Three proposed lower bounds for masses 9, 1 and 4 and charges −1, −1 and 8

In the 3D continuum (ħ = 1), three particles with masses 9, 1 and 4 and charges −1, −1 and 8 have
H = p₁²/18 + p₂²/2 + p₃²/8 + 1/r₁₂ − 8/r₁₃ − 8/r₂₃.
E is the bottom of the spectrum at zero total momentum.
Test these claims.
(a) p₃² = (p₁ + p₂)² ≤ 2p₁² + 2p₂² decouples the particles, with masses 18/11 and 2/3. Dropping the repulsion, E ≥ −(18/11)·8²/2 − (2/3)·8²/2.
(b) With reduced masses the bare state is exp(−288r₁₃/13 − 6.4r₂₃), where ⟨r₁₂⟩ ≤ 0.2466. Bazley's projection gives E ≥ −7424/65 + min(1/0.2466, 19.2).
(c) Particle 1 has at least −1152/13, and screens particle 2's attraction from 8 to 7, so E ≥ −1152/13 − 0.8·7²/2.

Final and intermediate bounds are rounded outwards (lower ones down, upper ones up) unless marked otherwise, with their coefficients rounded in the safe direction and the masses around a fixed centre up. The gap comes from the printed bounds.

1. A trial state. Any state's mean energy bounds E from above. Put r₁₂ = x + y, r₁₃ = x + z, r₂₃ = y + z, with volume r₁₂r₁₃r₂₃ dx dy dz. For the weight exp(−αx − βy − γz), let Π = αβγ. In units of 1/Π³, the overlap (the integral of 1) is 2(α + β + γ)(αβ + αγ + βγ) − 4Π, and the integral of 1/r₁₂ is 2α²β² + (α + β + γ)Π. By parts, ψ = e^(−F) has ⟨p²⟩ = ⟨∇²F⟩/2. Take ψ = exp(−r₁₂/2 − 11r₁₃/2 − r₂₃).
ψ² has (α, β, γ) = (12, 3, 13), Π = 468 and overlap 2·28·231 − 4·468 = 11064. 1/r₁₂ gives 2·36² + 13104 = 15696, 1/r₁₃ gives 2·156² + 13104 = 61776 and 1/r₂₃ gives 2·39² + 13104 = 16146.
Then p₁² gives (1/2)·15696 + (11/2)·61776 = 347616, p₂² gives (1/2)·15696 + 16146 = 23994 and p₃² gives (11/2)·61776 + 16146 = 355914. The kinetic energy is (1/18)·347616 + (1/2)·23994 + (1/8)·355914 = 303193/4 and the net attraction is −15696 + 8·61776 + 8·16146 = 607680.
Multiplying the exponents by λ gives ⟨H⟩ ≤ 6.850891λ² − 54.92407λ. At λ ≈ 4.009, E ≤ −54.92407²/(4·6.850891) ≤ −110.082.

2. A bound that holds. Since p₃² = (p₁ + p₂)² = 0.6p₁² − 3p₂²/2 + (5/2)(0.4p₁ + p₂)², the kinetic energy is at least that of masses 3.83 and 1.6 around a fixed centre. Without 1/r₁₂ the ground state is exp(−30.64r₁₃ − 12.8r₂₃), at −122.56 − 51.2 = −173.76, and the next level is 38.4 higher. The bare ground state has ⟨r₁₂⟩ = 3/61.28 + 3/25.6 − (3·30.64² + 7·30.64·12.8 + 3·12.8²)/(2·43.44³) ≤ 0.1293, so by Cauchy–Schwarz 1/r₁₂ is at least 1/0.1293 times its projector. That lifts this one state and leaves the next level where it is.
E ≥ −173.76 + min(1/0.1293, 38.4) ≥ −166.027.

3. The claims.
(a) comes to −73.697 (rounded down), and is false: the trial state lies at least 36.385 below it. That raises the kinetic energy, where a lower bound has to lower it.
(b) comes to about −110.160, which the bounds here don't decide, though a numerical estimate of E, −110.534 (uncertified), is below it. The argument fails. That state isn't an eigenfunction without repulsion. The term (1/4)p₁·p₂ takes both signs, and a correlated state can make it negative.
(c) comes to −108.216 (rounded down), and is false: the trial state lies at least 1.866 below it. By Newton's theorem 1/r₂₃ is the most that a spherical cloud can repel, so this is an upper bound.

Result: −166.027 ≤ E ≤ −110.082. The gap is 50.8% of the trial state's total binding, 110.082.